The one-dimensional soft-Coulomb model of [H–Li–H–H]³⁺

Three electrons on a continuous line repel by w(r) = 1/√(r² + 1), in atomic units. Fixed nuclei of charges 1, 3, 1 and 1 at x = −4.75, −1.75, 2.25 and 4.75 attract each with v(x) = −1/√((x + 4.75)² + 1) − 3/√((x + 1.75)² + 1) − 1/√((x − 2.25)² + 1) − 1/√((x − 4.75)² + 1). E is the lowest quartet, and E′ the second quartet. Nuclear repulsion is not included.

Bounds, including those on v, orbital energies and Onsager's cost, are rounded outwards (lower ones down, upper ones up). Gaps and the percentage recovered come from the printed numbers.

Cutting the line at ±12 with Neumann conditions can only lower E, and v ≥ −0.558 outside. With one, two or three electrons out there, their repulsion dropped and the rest bounded as below, the energy is at least −4.862 − 0.558 = −5.420, −3.072 − 2 × 0.558 = −4.188 or −3 × 0.558 = −1.674. So a lower bound for |x| < 12 holds on the whole line, up to −5.420.

At the nuclei, v(−4.75) = −1 − 3/√10 − 1/√50 − 1/√91.25 = −2.195, v(−1.75) = −1/√10 − 3 − 1/√17 − 1/√43.25 = −3.711, v(2.25) = −1/√50 − 3/√17 − 1 − 1/√7.25 = −2.240 and v(4.75) = −1/√91.25 − 3/√43.25 − 1/√7.25 − 1 = −1.932. Inside the cuts, orbitals 1 to 5 have energies of at least −3.072, −2.219, −1.983, −1.766, −1.539. Dropping w gives E ≥ −3.072 − 2.219 − 1.983 = −7.274.

Onsager: w is positive definite, so the three electrons with countercharges 0.5, 1.2, 0.6 and 0.4 at −4.75, −1.75, 2.25 and 4.75 have energy ≥ 0, self-terms included. In place of their repulsion, v becomes −0.5/√((x + 4.75)² + 1) − 1.8/√((x + 1.75)² + 1) − 0.4/√((x − 2.25)² + 1) − 0.6/√((x − 4.75)² + 1), at a cost of ½(3 + 0.5² + 1.2² + 0.6² + 0.4²)w(0) + 0.24w(2.5) + 0.6w(3) + 0.72w(4) + 0.48w(6.5) + 0.3w(7) + 0.2w(9.5) ≤ 3.195. The new levels inside the cuts give E ≥ −1.682 − 1.117 − 0.970 − 3.195 = −6.964, recovering 33% of w's effect (about 0.942).

A preliminary trial state gives E ≤ −6.33. Bazley's inequality w ≥ P[P(w + c)⁻¹P]⁻¹P − c holds for any projection P and shift c > 0. If P keeps the orbital products with energy under the cutoff −6.33 + 3c, all others stay at or above −6.33, and a finite matrix gives the bound. Projected singly, the pairs in the orbitals (1,2,3), even or odd under exchange, would trade means for harmonic means:
pair | number | ⟨w⟩ | 1/⟨1/(w + 0.2)⟩ − 0.2
(1,2) odd | 1 | 0.561 − 0.079 ≈ 0.482 | 0.441
(1,3) odd | 1 | 0.322 − 0.012 ≈ 0.310 | 0.280
(2,3) odd | 1 | 0.364 − 0.099 ≈ 0.265 | 0.233
First order is about −7.274 + 0.482 + 0.310 + 0.265 ≈ −6.217. The cutoff −5.73 keeps 21 quartets and gives −6.340. The best trial state's main configurations in the first eight orbitals have these uncertified weights.
orbitals | energy | in that matrix's lowest state | in the best trial state
(1,2,3) | −3.072 − 2.219 − 1.983 = −7.274 | 0.7828 | 0.7718
(1,3,4) | −3.072 − 1.983 − 1.766 = −6.821 | 0.0944 | 0.0995
(1,2,4) | −3.072 − 2.219 − 1.766 = −7.057 | 0.0672 | 0.0672
(1,2,5) | −3.072 − 2.219 − 1.539 = −6.830 | 0.0440 | 0.0456
(1,3,5) | −3.072 − 1.983 − 1.539 = −6.594 | 0.0052 | 0.0063
(1,4,5) | −3.072 − 1.766 − 1.539 = −6.377 | 0.0024 | 0.0029
(2,3,4) | −2.219 − 1.983 − 1.766 = −5.968 | 0.0016 | 0.0024
all others | – | 0.0024 | 0.0043

Rayleigh–Ritz with walls at ±12 gives upper bounds, and gaps are relative to w's effect, 0.942.
c | cutoff | Neumann states | lower | upper | gap | time
0.2 | −5.73 | 21 | −6.340 | −6.328 | 1.3% | 30 ms
0.5 | −4.83 | 61 | −6.3342 | −6.3309 | 0.35% | 40 ms
1 | −3.33 | 224 | −6.33245 | −6.33175 | 0.074% | 60 ms
2 | −0.33 | 989 | −6.332019 | −6.331929 | 0.0096% | 0.42 s
So −6.332019 ≤ E ≤ −6.331929. The trial state has ⟨Σw⟩ ≈ 0.845 and largest natural occupations 0.999, 0.998, 0.997, 0.003, with 0.66, 1.32, 0.70 and 0.32 electrons nearest to x = −4.75, −1.75, 2.25 and 4.75.

The same method encloses the other state.
state | bound without w (inside the cuts) | main orbitals and weight | lower | upper | minus E
second quartet | −7.057 | (1,2,4), 56% | −6.056819 | −6.056725 | [0.275110, 0.275294]

Moving the four nuclei gives:
spacings | nuclear repulsion | that plus E | E′ − E
2, 3, 1.5 | 3.8440 | [−3.29222, −3.29186] | [0.41674, 0.41743]
2.5, 3.5, 2 | 3.2106 | [−3.49195, −3.49168] | [0.34145, 0.34201]
3, 4, 2.5 | 2.7499585 | [−3.582061, −3.581970] | [0.275110, 0.275294]
3.5, 4.5, 3 | 2.4022 | [−3.61752, −3.61693] | [0.21995, 0.22122]
4.5, 5.5, 4 | 1.9148 | [−3.62319, −3.62264] | [0.14337, 0.14459]
The total falls at each step outwards.